Three qubits on a triangle with XY exchange, and one mode with transverse coupling

With Pauli matrices X, Y, Z and an untruncated oscillator a, in units of a's quantum,
H = 0.5(Z₁ + Z₂) + Z₃ − 0.25(X₁X₂ + Y₁Y₂ + X₁X₃ + Y₁Y₃ + X₂X₃ + Y₂Y₃) + a†a + 0.8(X₁ − X₂ + X₃)(a + a†).
Bound the ground energy E from below, by sums of squares and by constraints on the ground state's moments.

Bounds are rounded outwards (lower ones down, upper ones up). Gaps and percentages come from the printed numbers, unless stated otherwise.

H is real and commutes with Z₁Z₂Z₃(−1)^(a†a). A Ritz state with up to 25 quanta gives E ≤ −5.731117, which is S ≈ 3.73 below the uncoupled level at −2.000. Dropping the square A†A with A = 0.8(X₁ − X₂ + X₃) + a leaves −1.92 + 0.5(Z₁ + Z₂) + Z₃ + 1.03(X₁X₂ + X₂X₃) − 0.25(Y₁Y₂ + Y₁Y₃ + Y₂Y₃) − 1.53X₁X₃, so E ≥ −5.9852, a gap of 0.068 S.

Any other squares A†A may be dropped too, if what remains acts on the qubits alone. Letting A combine a, a† and qubit operators of the same symmetry gives −5.7579, closing 89% of that gap. Further terms in A, the best pair first, with the runners-up in brackets:
X₁X₃a and X₁X₃a†: −5.7361, 98% closed (in their place, the pair with X₂X₃a would reach about −5.7435 and that with Z₁Z₂a −5.7448).
iX₂Y₃a and iX₂Y₃a†: −5.7334, 99% closed (in their place, the pair with X₁X₂Z₃a would reach about −5.7334 and that with Z₁Z₂a −5.7342).

Allowing every A that is linear in the oscillator is the same as minimizing ⟨H⟩ over moments of degree 2 with all ⟨A†A⟩ ≥ 0, and gives −5.73189. An eigenstate also has ⟨[H, O]⟩ = 0, which that optimum violates. Of the most violated cases, these four gain most, with shares from unrounded bounds:
[H, X₁X₂X₃a] = −0.8(X₁X₂ − X₁X₃ + X₂X₃) − X₁X₂X₃a + 2iX₁X₂Y₃a + i(X₁Y₂X₃a + Y₁X₂X₃a) has the mean 0.0036. Imposed alone, it closes under 1% of what is left.
[H, X₁X₃a²] = −1.6(X₁a + X₃a) + 1.6X₁X₂X₃a − 2X₁X₃a² + 2iX₁Y₃a² + iY₁X₃a² + 0.5i(X₁Y₂Z₃a² + Z₁Y₂X₃a²) has the mean −0.016. Imposed alone, it closes under 1% of what is left.
[H, X₁a] = −0.8 + 0.8(X₁X₂ − X₁X₃) − X₁a + iY₁a + 0.5i(Z₁Y₂a + Z₁Y₃a) has the mean 0.0022. Imposed alone, it closes under 1% of what is left.
[H, X₂X₃a²] = −1.6(X₂a − X₃a) − 1.6X₁X₂X₃a − 2X₂X₃a² + 2iX₂Y₃a² + iY₂X₃a² + 0.5i(Y₁X₂Z₃a² + Y₁Z₂X₃a²) has the mean 0.0097. Imposed alone, it closes under 1% of what is left.
A ground state has ⟨O†[H, O]⟩ ≥ 0 as well, since O cannot lower its energy. One case limits the fourth moment:
O = a²: ⟨1.6(X₁a†²a − X₂a†²a + X₃a†²a) + 2a†²a²⟩ ≤ 0.

In the table O runs over the products whose commutator fits the degree, and ⟨Oᵢ†[H, Oⱼ]⟩ is a positive matrix. A row keeps the bound from a subset of its constraints if that came out higher.
constraints | moments | lower bound | gap/S | time
degree 2: squares | 103 | −5.73189 | 2.1e-4 | 20 ms
and [H, O] | 103 | −5.73127 | 4.1e-5 | 20 ms
and O†[H, O] | 103 | −5.731162 | 1.2e-5 | 0.2 s
degree 4: squares alone | 251 | −5.73189 | 2.1e-4 | 0.2 s
and O†[H, O] for O = a² | 251 | −5.73178 | 1.8e-4 | 0.1 s
and [H, O] | 251 | −5.731175 | 1.6e-5 | 0.2 s
and O†[H, O] | 251 | −5.731162* | 1.2e-5 | 4 s
*Proved, but the solver was too inaccurate to tell whether these constraints give more.
Squares of degree 4 alone gain nothing, as their quartic terms cannot cancel. The solver's residuals are bounded with the ground state's ‖aᵏψ‖ ≤ 2.4ᵏ, which follows from taking those powers for O. Maximizing ⟨H⟩ under the last row's constraints gives E ≤ −5.7285 with no trial state.

With ⟨H⟩ held below the Ritz bound, the sixth row encloses these moments of the equal mixture of ground states:
moment | first row's optimum (uncertified) | proved
⟨Z₁⟩ | −0.139 | [−0.1371, −0.1366]
⟨Z₂⟩ | −0.158 | [−0.1588, −0.1585]
⟨Z₃⟩ | −0.267 | [−0.2662, −0.2658]
⟨X₁X₂⟩ | −0.977 | [−0.9766, −0.9763]
⟨Y₁Y₂⟩ | 0.039 | [0.0356, 0.0360]
⟨X₁X₃⟩ | 0.950 | [0.9501, 0.9505]
⟨Y₁Y₃⟩ | 0.035 | [0.0366, 0.0368]
⟨X₂X₃⟩ | −0.950 | [−0.9500, −0.9497]
⟨Y₂Y₃⟩ | 0.036 | [0.0344, 0.0346]